Levels of the one-dimensional well 6e^(−|x|) − e^(−6|x|), from integrals of the potential

On the whole line, H = −d²/dx² − g v(x), with v = 6e^(−|x|) − e^(−6|x|). Write its levels as −κ², with κ₁ > κ₂ > …. Bound κ₁ for g = 0.03, 0.1, 0.24, 0.4, 0.8 and 2, using only integrals of v and its derivatives. Relative errors are in brackets.

Bounds are rounded outwards (lower ones down, upper ones up). Percentages come from the printed numbers.

The Faddeev–Zakharov trace identities say that Σκ = I₁ + m₀, Σκ³ = I₃ − 3m₂, Σκ⁵ = I₅ + 5m₄ and Σκ⁷ = I₇ − 7m₆. The I are the Korteweg–de Vries integrals below, and mₙ = −∫₀^∞ kⁿ ln|t(k)| dk/π, where t is the transmission amplitude. Since |t| ≤ 1, the mₙ are moments of a positive measure, and dropping them gives bounds that alternate in direction.

Here, for x > 0, v′ = 6e^(−6x) − 6e^(−x) and v″ = 6e^(−x) − 36e^(−6x). Over the whole line, and enclosed in interval arithmetic,
∫v = 35/3 ≈ 11.66667
∫v² = 1375/42 ≈ 32.738095
∫v³ = 14000/117 ≈ 119.6581
∫v⁴ = 773125/1596 ≈ 484.4142
∫v′² = 150/7 ≈ 21.42857
∫vv′² = 875/13 ≈ 67.30769
∫v″² = 900/7 ≈ 128.57143

I₁ = (1/4)∫gv ≈ 2.916667g
I₃ = (3/16)∫g²v² ≈ 6.138393g²
I₅ = (5/32)∫(g³v³ − g²v′²/2) ≈ 18.69658g³ − 1.674107g²
I₇ = (35/256)∫(g⁴v⁴ − 2g³vv′² + g²v″²/5) ≈ 66.22850g⁴ − 18.40445g³ + 3.515625g²

For g ≤ 0.24 there is exactly one level: I₁ > 0 requires one, a wall at x = 0 removes at most one, and a validated node count finds none on either side of it. So κ₁ lies above I₁ and I₅^(1/5) (if I₅ > 0), and below I₃^(1/3) and I₇^(1/7). Cauchy–Schwarz does better: m₂² ≤ m₀m₄ raises the lower bound, and m₄² ≤ m₂m₆ lowers the upper one. Errors are measured from the middle of the node count's interval.
- g = 0.03: the four integrals are about 0.0875000, 0.00552455, −0.00100189 and 0.00272079. So κ₁ is above 0.087 (40%), and below 0.177 (23%) and 0.431 (199%). Cauchy–Schwarz leaves 0.098 (32%) to 0.173 (20%), and node counting gives 0.1440 < κ₁ < 0.1441.
- g = 0.1: the four integrals are about 0.291667, 0.0613839, 0.00195551 and 0.0233747. So κ₁ is above 0.291 (23%) and 0.287 (24%), and below 0.395 (4.6%) and 0.585 (55%). Cauchy–Schwarz leaves 0.349 (7.5%) to 0.391 (3.6%), and node counting gives 0.3774 < κ₁ < 0.3775.
- g = 0.24: the four integrals are about 0.700000, 0.353571, 0.162033 and 0.167807. So κ₁ is above 0.7000 (0.60%) and 0.6948 (1.3%), and below 0.7072 (0.42%) and 0.775 (10%). Cauchy–Schwarz leaves 0.7026 (0.24%) to 0.7059 (0.23%), and node counting gives 0.70425 < κ₁ < 0.70426.

With any number of levels, κ₁³ ≤ I₃, κ₁⁷ ≤ I₇ and κ₁² ≥ I₅/I₃. If κ₁³ has to exceed I₃/2, then κ₁⁵ + (I₃ − κ₁³)^(5/3) ≥ I₅ is stronger.
- g = 0.4: the four integrals are about 1.16667, 0.982143, 0.928724 and 1.08006. So κ₁ is below 0.9941 (0.59%) and 1.012 (2.4%), and above 0.972 (1.7%) and 0.9848 (0.36%). As I₁ exceeds the best upper bound, there are at least two levels. Node counting gives 0.98831 < κ₁ < 0.98832, and numerically κ ≈ 0.9883 and 0.2331, whose cubes make up 99.6% of I₃.
- g = 0.8: the four integrals are about 2.33333, 3.92857, 8.50122 and 19.9541. So κ₁ is below 1.578 (3.2%) and 1.5337 (0.32%), and above 1.471 (3.8%) and 1.5274 (0.090%). As I₁ exceeds the best upper bound, there are at least two levels. Node counting gives 1.52877 < κ₁ < 1.52878, and numerically κ ≈ 1.529, 0.7026 and 0.1589, whose cubes make up 99.9% of I₃.
- g = 2: the four integrals are about 5.83333, 24.5536, 142.876 and 926.483. So κ₁ is below 2.91 (10%) and 2.654 (0.73%), and above 2.41 (8.5%) and 2.586 (1.9%). As I₁ exceeds twice the best upper bound, there are at least three levels. Node counting gives 2.6347 < κ₁ < 2.6348, and numerically κ ≈ 2.6348, 1.7097, 1.0526 and 0.45885, whose cubes make up all but at most 0.01% of I₃.